The magnetization curve of the spin-(3/2, ½) Heisenberg bond-alternating chain

Each cell n ∈ ℤ has spins aₙ and bₙ of lengths 3/2 and ½ (ħ = 1), and

H = H₀ − h Sᶻ_total, with H₀ = Σₙ [aₙ·bₙ − 0.5 bₙ·aₙ₊₁].

Bound M, the ground state's Sᶻ per cell, for h ≥ 0.

Bounds on energies, M and h are rounded outwards (lower ones down, upper ones up). Widths come from the printed bounds.

Let e(h) be the ground-state energy per cell. At h = 1.2, the translates of

K = 0.6 a₂·b₂ + 0.4 a₃·b₃ − 0.2 b₁·a₂ − 0.3 b₂·a₃ − 0.7 aᶻ₂ − 0.5 aᶻ₃ + 0.2 bᶻ₁ − 0.7 bᶻ₂ − 0.7 bᶻ₃

add up to H. The lowest sectors of K begin at −2.082 for total Sᶻ = ½ (26 states), −2.439 for 3/2 (20), −2.4541 for 5/2 (12) and −2.313 for 7/2 (5). So e(1.2) ≥ −2.455.

Below, L ≤ e comes in the same way from clusters of up to seven spins, with the best added operator that cancels between translates. These are separate certificates, which are not printed, and L(1.2) = −2.4296 improves on the bound from K. A matrix-product state with ⟨H₀⟩ ≤ ε and magnetization m (both rounded safely) gives e ≤ U = ε − hm, rounded up. Reversing all spins shows that M ≥ 0 for h > 0. A ground state at h is a trial state at h′, so (h′ − h)M ≤ U(h) − L(h′), and the best h′ on each side gives the last column. A cluster certificate proves M = 2 for h > 1.823.

h | ε | m | U | L | proved M
0 | −1.5108 | 0 | −1.5108 | −1.525 | within ±0.21
0.2 | −1.4711 | 0.342 | −1.5395 | −1.551 | 0.07 to 0.60
0.4 | −1.3592 | 0.7202 | −1.6472 | −1.658 | 0.48 to 0.92
0.6 | −1.2274 | 1 | −1.8274 | −1.8302 | 0.84 to 1.01
0.8 | −1.2274 | 1 | −2.0274 | −2.0298 | 0.986 to 1.006
1 | −1.2274 | 1 | −2.2274 | −2.2296 | 0.993 to 1.011
1.2 | −1.2274 | 1 | −2.4274 | −2.4296 | 0.995 to 1.066
1.4 | −1.0056 | 1.1625 | −2.6331 | −2.6405 | 1.01 to 1.38
1.6 | −0.5373 | 1.475 | −2.8973 | −2.9073 | 1.28 to 1.68
1.8 | 0.1237 | 1.8614 | −3.2268 | −3.2314 | 1.59 to 1.991
2 | 0.375 | 2 | −3.625 | −3.625 | 2

The trial energy −1.2274 − h exceeds L(0.6) by at most 0.0028 and L(1.2) by at most 0.0022, so 1 − 0.0028/(h − 0.6) ≤ M ≤ 1 + 0.0022/(1.2 − h) in between. For 0.75 ≤ h ≤ 1.05, this keeps M within 0.981 to 1.015, where 1 is 1/2 of saturation. The trial state at h = 0.6 has, averaged over n, ⟨aᶻₙ⟩ = 1.085, ⟨bᶻₙ⟩ = −0.085, ⟨aₙ·bₙ⟩ = −1.125 and ⟨bₙ·aₙ₊₁⟩ = 0.206.

At h = 1, the rows 0.6 and 1.2 give (−1.8302 + 2.2274)/0.4 ≤ M ≤ (−2.2274 + 2.4296)/0.2. That interval depends on the cluster (a run of sites in the order a₁, b₁, a₂, …) as follows.

best of up to three clusters of each length, by the sum of both L | L(0.6) | L(1.2) | M(1) | width, as a part of saturation | time
a₁b₁a₂ | −1.863 | −2.491 | 0.91 to 1.32 | 21% | 0.1 s
a₁…b₂ | −1.862 | −2.462 | 0.91 to 1.18 | 14% | 0.2 s
a₁…a₃ | −1.8348 | −2.4351 | 0.981 to 1.039 | 2.9% | 0.4 s
b₁…a₄ | −1.8343 | −2.4343 | 0.982 to 1.035 | 2.7% | 1 s
first table (up to 7 spins) | −1.8302 | −2.4296 | 0.993 to 1.011 | 0.90% | 7 s

The rounded table can't prove an exactly flat plateau, but it limits how wide one can be. A state of magnetization M has ⟨H₀⟩ ≥ L + hM for every row of the first table. To be a ground state it must lie at or below every trial energy, which is possible only between the fields listed here for chosen values of M.

M | ⟨H₀⟩ ≥ | lowest h | highest h
0 | −1.525 | 0 | (−1.4711 + 1.525)/0.342 ≤ 0.16
1 | −1.2296 | (−1.2296 + 1.3592)/(1 − 0.7202) ≥ 0.46 | (−1.0056 + 1.2296)/(1.1625 − 1) ≤ 1.38